Is there a gap in a qubit chain with the moves 0001 ↔ 1000 and 0101 ↔ 1010?

Each site of an infinite chain has the states |0⟩, |1⟩, and H = Σhᵢ, where hᵢ acts on 4 consecutive sites as P₁ + 2P₂ + (1/2)P₃, with orthogonal projectors on
P₁: 3|0001⟩ − |1000⟩
P₂: 3|0101⟩ + 2|1010⟩
P₃: the span of |0100⟩, |0110⟩, |0111⟩
Bound Δ, the infimum of the positive spectrum over all finite defects and domain walls between zero-energy states.

All bounds are rounded outwards (lower ones down, upper ones up). The percentage width comes from the printed bounds, as does the percentage after “at least”, which is rounded down.

The moves conserve the count N(1). Up to period 3, the repeating patterns on which no term acts are 0 and 1.

Upper bounds. H maps a finite defect in such patterns only to other shapes and positions of it, and any positive level among these is at least Δ (z is the Bloch phase per step, tried at ±1). A search of hundreds of defects for low levels gave these examples:
- …000 1 000… only hops, in steps of 3. On it 10H = 15 − 3z − 3z⁻¹. At z = 1 this is 9/10.
- …111 010 111… only hops, in steps of 1. On it 26H = 65 + 24z + 24z⁻¹. At z = −1 this is 17/26.
- …111 0 111… cannot move. On it H = 1/2.
- …111 000… reaches more than 1000 shapes. Keeping 3, 10, 40, 200, 1000 of them, always adding the narrowest neighbour (widths up to 5, 9, 12, 17, 21), and minimizing ⟨H²⟩/⟨H⟩, which ignores zero modes, gives Δ ≤ 0.128, 0.0416, 0.03757, 0.03739, 0.03739.

On 5 sites, h₁+h₂ splits the strings on which it acts into connected classes:
00001 01000: [[9,−3], [−3,6]]/10, characteristic polynomial 20x² − 30x + 9, eigenvalues (15 − 3√5)/20, (15 + 3√5)/20
00010 10000: [[9,−3], [−3,1]]/10, eigenvalues 0, 1
00011 10001 11000: [[9,−3,0], [−3,10,−3], [0,−3,1]]/10, eigenvalues 0, 7/10, 13/10
00100 (and 9 more with this spectrum): 1/2
00101 01010 10100: [[36,24,0], [24,52,24], [0,24,29]]/26, characteristic polynomial 338x³ − 1521x² + 1636x − 324, eigenvalues 0.255, 1.26, 2.99
01011 10101 11010: [[18,12,0], [12,26,12], [0,12,8]]/13, eigenvalues 0, 14/13, 38/13

On 7 sites, h₁+h₂+h₃+h₄ has these lowest classes:
0000001 0001000 1000000: [[9,−3,0], [−3,15,−3], [0,−3,1]]/10, characteristic polynomial 200x³ − 500x² + 282x − 9, eigenvalues 0.0339, 0.793, 1.67
0001100 1000100 1100000: [[14,−3,0], [−3,15,−3], [0,−3,1]]/10, characteristic polynomial 200x³ − 600x² + 442x − 15, eigenvalues 0.0356, 1.18, 1.79
0001110 1000110 1100010 1110000: [[14,−3,0,0], [−3,15,−3,0], [0,−3,10,−3], [0,0,−3,1]]/10, characteristic polynomial 400x⁴ − 1600x³ + 2048x² − 842x + 3, eigenvalues 0.00359, 0.899, 1.27, 1.83
0001111 1000111 1100011 1110001 1111000: [[14,−3,0,0,0], [−3,15,−3,0,0], [0,−3,10,−3,0], [0,0,−3,10,−3], [0,0,0,−3,1]]/10, eigenvalues 0.000392, 0.681, 1.13, 1.36, …
0101110 1010110 1100101 1101010 1110100: [[49,24,0,0,0], [24,65,0,24,0], [0,0,36,24,0], [0,24,24,68,24], [0,0,0,24,29]]/26, eigenvalues 0.292, 1.19, 1.30, 2.72, …
0101111 1010111 1101011 1110101 1111010: [[49,24,0,0,0], [24,65,24,0,0], [0,24,52,24,0], [0,0,24,52,24], [0,0,0,24,16]]/26, eigenvalues 0.0206, 0.834, 1.63, 2.79, …

Lower bounds. Let εₘ be the least nonzero level of m consecutive terms with open ends. Terms more than 3 apart commute, so their products are ≥ 0, and ‖h‖ ≤ 2. Squaring the block and adding its translates, as Knabe did, then gives Δ ≥ (mεₘ − 3² × 2)/(m − 3), which no length below makes positive. More flexibly, a semidefinite program makes Σᵢⱼhᵢhⱼ/(m − |i − j|) − γΣhᵢ/m + Y⊗1 − 1⊗Y ≥ 0 on the block, where Y acts on the excited states of m − 1 terms, within each class of strings that they connect. Over all translates Y cancels and only distant products are missing, so H² ≥ γH and Δ ≥ γ.
m | largest matrix | εₘ ≥ | in the class of | unknowns in Y | γ | seconds
4 | 7 | 0.000392 | 0001111 | 98 | 0.0342 | 0.2
5 | 14 | 0.000393 | 00011111 | 271 | 0.0362 | 0.4
6 | 23 | 0.000393 | 000111111 | 772 | 0.03642 | 0.9
7 | 35 | 0.000393 | 0001111111 | 2254 | 0.03723 | 3
8 | 55 | 0.000393 | 00011111111 | – | not run | 0.1
9 | 108 | 0.000393 | 000111111111 | – | not run | 0.2

What mattered at m = 6. Each version of that inequality is limited by a worst block state (uncertified), whose products at distance 0, 1, … add up to about the best γ, in units of its energy. With Y = 0 it has 41, ≈0, 55, 3, ≈0, 1% of its energy on successive terms, whereas Y forces equal shares.
version | % of its energy in the leading parts of h | products by distance | γ
Y = 0 | P₃: 56, P₁: 44 | 0.719, 0.071, −0.991, −0.136, ≈0, ≈0 | none
no products beyond distance 3 | P₃: 61, P₁: 39 | 0.6948, −0.0036, −0.6538, −0.0027 | 0.0347
full | P₃: 61, P₁: 39 | 0.6953, −0.0048, −0.6536, −0.0016, 0.0011, 0.0001 | 0.03642

So 0.03723 ≤ Δ ≤ 0.03739, a width of 0.43% of the upper bound. The level ε₉ ≤ 0.000394, with ≈0, ≈0, ≈0, ≈0, <1, 2, 36, 6, 56% of its energy on successive terms, lies at least 98% below Δ: the ends put it inside the bulk gap.